Error bounds on the quadrupole moment Θ_zz of AsO

AsO has a bond of 1.63 Å, with z pointing from As to O. Ĥ is the Coulomb Hamiltonian of 11 electrons (30 more are frozen) in 8 orbitals: 7σ² 8σ² 4π⁴ 9σ² 5π¹ of Hartree–Fock (ROHF) in cc-pVTZ, and the 2 virtual combinations closest to the STO-3G space. Its rounded integrals define a finite-basis problem, not the continuum one. Energies are in mEh, with totals counted from E(ROHF) = −2309.081 Eh. The spin-averaged Fock levels are 7σ −1280 (79% on O), 8σ −722 (65% on As), 4π −511/−472, 9σ −498 (51% on O), 5π −137/76 and 10σ 398 (66% on As). Percentages are uncertified weights of orbitals on atoms and, below, of vectors in excitations i → a of the ROHF determinant (only the largest are listed).

ψ is the lowest of 252 ²B₁ states (in C₂v), and A is the quadrupole moment Θ_zz, ½Σq(3z² − r²) over all charges q, about the centre of nuclear charge (in ea₀²). Operators are projected on these states. Atomic orbitals are the valence STO-3G functions, projected on the active orbitals and Löwdin-orthogonalized. Enclose ⟨A⟩ in ψ from the means E, a and standard deviations σ, Δ of Ĥ, A in trial states φ: configuration interaction truncated by excitation rank. A sharp floor under the second level may be used. Bounds are rounded outwards. Widths are taken from the printed bounds; other table entries, intermediate steps and diagnostics use unrounded values.

As an exception, ratios quoted in the text come from the printed numbers. Bounds on sin θ are rounded up, and the worst-case cos θ down.

The one-electron matrix of A has the rounded eigenvalues −9.83, −5.46, −5.35, −3.82, −2.9, 0.81, 0.87, 0.93, and the nuclei and frozen electrons add 38.66. Filling the unrounded ones from either end with 6 up spins and 5 down spins gives A₋ = −15.3 ≤ A ≤ A₊ = 25.1. Shell by shell, ROHF gives 38.663 (nuclei and frozen electrons) − 2×4.459 (7σ) − 2×3.399 (8σ) − 4×3.903 (4π) − 2×5.434 (9σ) − 0.138 (5π) ≈ −3.67. The determinant's Δ² = 2×2.90² (4π → 5π) + 2×2.82² (8σ → 10σ) + 2.36² (4π → 5π) + 2×0.807² (9σ → 10σ) + … ≈ 6.31², and its σ² = 322² is 31% 4π 9σ → 5π 10σ, 23% 4π² → 5π² and 12% 7σ 4π → 5π 10σ. The second ²B₁ level (91% 4π → 5π), rounded down, is β = 90. A verified Cholesky factorization of Ĥ − β plus a rank-one term proves that only ψ lies below it (this step needs the whole matrix, and is not timed below).

Write ψ = φ cos θ + χ sin θ, with χ ⊥ φ. Any admixture of levels above β adds to the spread of φ's energy, so (Temple, Eckart) tan θ ≤ σ/(β − E), which for CISD is 126.2/(90 + 75.6): at worst, sin θ = 0.607 and cos θ = 0.7947. If B ⪰ 0 has mean b in φ, Cauchy–Schwarz gives ⟨B⟩ ≥ ⟨ψ|B|φ⟩²/b ≥ (b cos θ − Δ sin θ)²/b for a positive bracket (Weinhold). Here a = −2.44 and Δ = 5.477. For B = A + 15.3 the bracket is 12.86×0.7947 − 5.477×0.607 = 6.90, so ⟨A⟩ ≥ −15.3 + 6.90²/12.86 ≈ −11.6. For B = 25.1 − A the bracket is 27.54×0.7947 − 5.477×0.607 = 18.56, so ⟨A⟩ ≤ 25.1 − 18.56²/27.54 ≈ 12.6.

The same steps for each trial state, with the milliseconds taken to find it, give:
φ | dimension | ms | E | σ | a | Δ | sin θ ≤ | lower | upper
ROHF | 1 | <0.1 | 0.0 | 322 | −3.67 | 6.31 | 0.964 | A₋ | A₊
CIS | 10 | 0.4 | −0.6 | 321 | −3.68 | 6.31 | 0.963 | A₋ | 25.0
CISD | 57 | 0.5 | −75.6 | 126 | −2.44 | 5.48 | 0.607 | −11.6 | 12.6
CISDT | 152 | 2 | −80.6 | 62.2 | −2.69 | 5.27 | 0.343 | −7.3 | 3.9
CISDTQ | 234 | 3 | −82.2 | 28.4 | −2.60 | 5.26 | 0.163 | −4.6 | −0.2

Every interval contains the ROHF value, −3.67, so the direction of the correlation shift is not decided. ⟨A⟩ is negative, as CISDTQ is the first to prove. The width at CISDTQ is 4.1 times 1.08, the distance from ROHF's −3.67 to the uncertified true −2.59.

Diagonalization (uncertified) gives E₀ = −82.48 and ⟨A⟩ = −2.592, and locates the slack. For some of the trial states, the table compares the bound on sin θ that an exact E₀ would allow with the true value, and then shows what the error χ is made of and how much it changes ⟨A⟩:
φ | E − E₀ | Eckart's √((E − E₀)/(β − E₀)) | true sin θ | χ | unsigned cosine of χ and (A − a)φ | linear term, sin 2θ ⟨χ, Aφ⟩ | ⟨A⟩ − a
CISD | 6.9 | 0.21 | 0.067 | 58% triples | 0.24 | −0.18 | −0.15
CISDT | 1.8 | 0.11 | 0.033 | 76% quadruples | 0.26 | 0.090 | 0.094
CISDTQ | 0.28 | 0.041 | 0.011 | 88% 5-fold excitations | 0.037 | 0.0042 | 0.0052

At CISDT, the bound on sin θ is 10 times the truth: it allows for an error only 172 above E₀, while the root-mean-square excitation is 1870. For CISDT, (A − a)φ is 90% singles and χ mainly quadruples, and taking the two as parallel overstates the linear term 3.8-fold.

With CISDTQ's sin θ ≤ 0.163, other observables are bounded too:
observable | range | ROHF | a | Δ | lower | upper
dipole moment μ_z, Σqz over all charges q, about the centre of nuclear charge (in D) | [−19.9, 29.4] | −3.4 | −2.5 | 5.42 | −4.7 | 0.1
As–O spin correlation, the scalar product of the valence spins on the two atoms | [−2.5, 0] | −0.63 | −0.84 | 0.822 | −1.14 | −0.57

Varying As–O, with new orbitals, CISDTQ gives:
As–O | β − E | σ | sin θ ≤ | range | a | Δ | lower | upper
1.40 Å | 259 | 16.5 | 0.0637 | [−12.3, 20.2] | −2.5 | 4.53 | −3.1 | −1.8
1.63 Å | 172 | 28.4 | 0.163 | [−15.3, 25.1] | −2.6 | 5.26 | −4.6 | −0.2
1.90 Å | 105 | 41.4 | 0.368 | [−19.6, 32.1] | −2.8 | 6.22 | −9.0 | 6.1
2.60 Å | 55 | 22.6 | 0.383 | [−33.2, 55.8] | −1.9 | 8.45 | −12.2 | 12.4